Positive kernels for the spin-1 chain with Ising couplings (1/2)^(r − 1) and short-range XX bonds

Each site n ∈ ℤ has a spin Sₙ of length 1 (ħ = 1), and

H = Σₙ Σᵣ J(r) SᶻₙSᶻₙ₊ᵣ + Σₙ [2 (SˣₙSˣₙ₊₁ + SʸₙSʸₙ₊₁)],

with J(r) = (1/2)^(r − 1) for every r ≥ 1. Bound the ground-state energy per site, e, with no cut-off on the range.

Bounds are rounded outwards (lower ones down, upper ones up), and each term of a lower bound is rounded down. Gaps and percentages come from the printed numbers.

For a block of ℓ adjacent spins with total spin T, let Q(ℓ) = (Tᶻ)² ≥ 0. Summed over positions, it holds each pair at distance r < ℓ with weight 2(ℓ − r), and each (Sᶻₙ)² with weight ℓ. Since J = 1, 1/2, 1/4, 1/8, 1/16, 1/32, … is convex, the numbers a(ℓ) = [J(ℓ − 1) − 2J(ℓ) + J(ℓ + 1)]/2 are positive: a(4) = 1/32, a(5) = 1/64, a(6) = 1/128, a(7) = 1/256, …. Per site, the sum of a(ℓ)Q(ℓ) over ℓ ≥ 4 is ½G(0) (Sᶻₙ)² + Σᵣ G(r) SᶻₙSᶻₙ₊ᵣ, where G equals J for r ≥ 3 and continues inwards along a straight line, G(2) = 3/8, G(1) = 1/2 and G(0) = 5/8. G is called a positive kernel because this operator is nonnegative.

Taking that operator out of H leaves J − G = 1/2 at r = 1 and 1/8 at r = 2, the short-range terms, and the self-energy −(5/16) (Sᶻₙ)². This is the sum of the translates of

K = (1/4) (Sᶻ₁Sᶻ₂ + Sᶻ₂Sᶻ₃) + (1/8) Sᶻ₁Sᶻ₃ + Sˣ₁Sˣ₂ + Sʸ₁Sʸ₂ + Sˣ₂Sˣ₃ + Sʸ₂Sʸ₃ − (5/48) [(Sᶻ₁)² + (Sᶻ₂)² + (Sᶻ₃)²],

and so at least K's lowest level per site. The sectors of K begin at −2.74491 for total Sᶻ = 0 (7 states), −2.512 for ±1 (6), −1.436 for ±2 (3) and 0.3125 for ±3 (1). The lowest is a root of 72λ³ + 57λ² − 421λ − 96. So e ≥ −2.745.

A matrix-product state of bond dimension 24, with blocks of over 49 spins bounded piecewise by Cauchy–Schwarz, gives e ≤ −2.446. It has ⟨Q(4)⟩ = 0.67, ⟨Q(5)⟩ = 0.70, ⟨Q(6)⟩ = 0.72, ⟨Q(7)⟩ = 0.73 and ⟨Q(12)⟩ = 0.79. Its Σ a(ℓ)⟨Q(ℓ)⟩ over 4 ≤ ℓ ≤ 49 is 0.0434, which is 15% of the gap from −2.446 down to −2.745.

Using only blocks with ℓ ≥ 6 gives G(0), …, G(4) ≈ 0.2188, 0.1875, 0.15625, 0.1250, 0.0938, so J − G ≈ 0.8125, 0.3438, 0.1250, 0.0312. Sharing each remaining term unevenly among its copies on five spins gives

K = −0.2 Sᶻ₁Sᶻ₂ + 0.6 Sᶻ₂Sᶻ₃ + 0.6125 Sᶻ₃Sᶻ₄ − 0.2 Sᶻ₄Sᶻ₅ − 0.1 Sᶻ₁Sᶻ₃ + 0.5438 Sᶻ₂Sᶻ₄ − 0.1 Sᶻ₃Sᶻ₅ + 0.0625 Sᶻ₁Sᶻ₄ + 0.0625 Sᶻ₂Sᶻ₅ + 0.0312 Sᶻ₁Sᶻ₅ + 0.6 (Sˣ₁Sˣ₂ + Sʸ₁Sʸ₂) + 0.4 (Sˣ₂Sˣ₃ + Sʸ₂Sʸ₃) + 0.4 (Sˣ₃Sˣ₄ + Sʸ₃Sʸ₄) + 0.6 (Sˣ₄Sˣ₅ + Sʸ₄Sʸ₅) − 0.2 (Sᶻ₁)² + 0.1 (Sᶻ₂)² + 0.0906 (Sᶻ₃)² + 0.1 (Sᶻ₄)² − 0.2 (Sᶻ₅)².

The lowest sectors of K begin at −2.5573 for total Sᶻ = 0, −2.505 for ±1, −2.275 for ±2 and −1.697 for ±3. So e ≥ −2.5573 − 0.0002 (rounding of the couplings) = −2.5575.

Below, couplings that fit in a cluster are bounded by minimizing over density matrices with equal left and right marginals. The longer ones are each set to their least value, −J(r), or absorbed in a kernel that equals J at those distances. It is the straight line, or an optimized one that may hold any squares of weighted sums of 25 adjacent spins. A gap is the distance to −2.446 as a fraction of |e| ≈ 2.446.

spins | ΣJ beyond the cluster | bond by bond | gap | straight line | gap | optimized | gap | its time
3 | 0.50 | −3.290 | 35% | −2.728 | 12% | −2.702 | 10% | 0.1 s
4 | 0.25 | −2.905 | 19% | −2.623 | 7.2% | −2.607 | 6.6% | 0.1 s
5 | 0.13 | −2.696 | 10% | −2.555 | 4.5% | −2.547 | 4.1% | 0.4 s

Altogether −2.547 ≤ e ≤ −2.446. The lower bound comes from the table's optimized entry for five spins, by a separate certificate that is not printed. On five spins the optimized kernel leaves a gap of 0.101, 2.5 times smaller than the 0.250 from bounding far bonds one by one. The kernels there, and the uncertified means of SᶻₙSᶻₙ₊ᵣ, are:

r | J | straight-line G | optimized G | mean with the optimized G | in the trial state
0 | – | 0.219 | 0.315 | – | –
1 | 1.0 | 0.188 | 0.294 | −0.237 | −0.231
2 | 0.50 | 0.156 | 0.242 | −0.020 | −0.002
3 | 0.25 | 0.125 | 0.178 | −0.020 | −0.013
4 | 0.13 | 0.094 | 0.114 | −0.237 | −0.003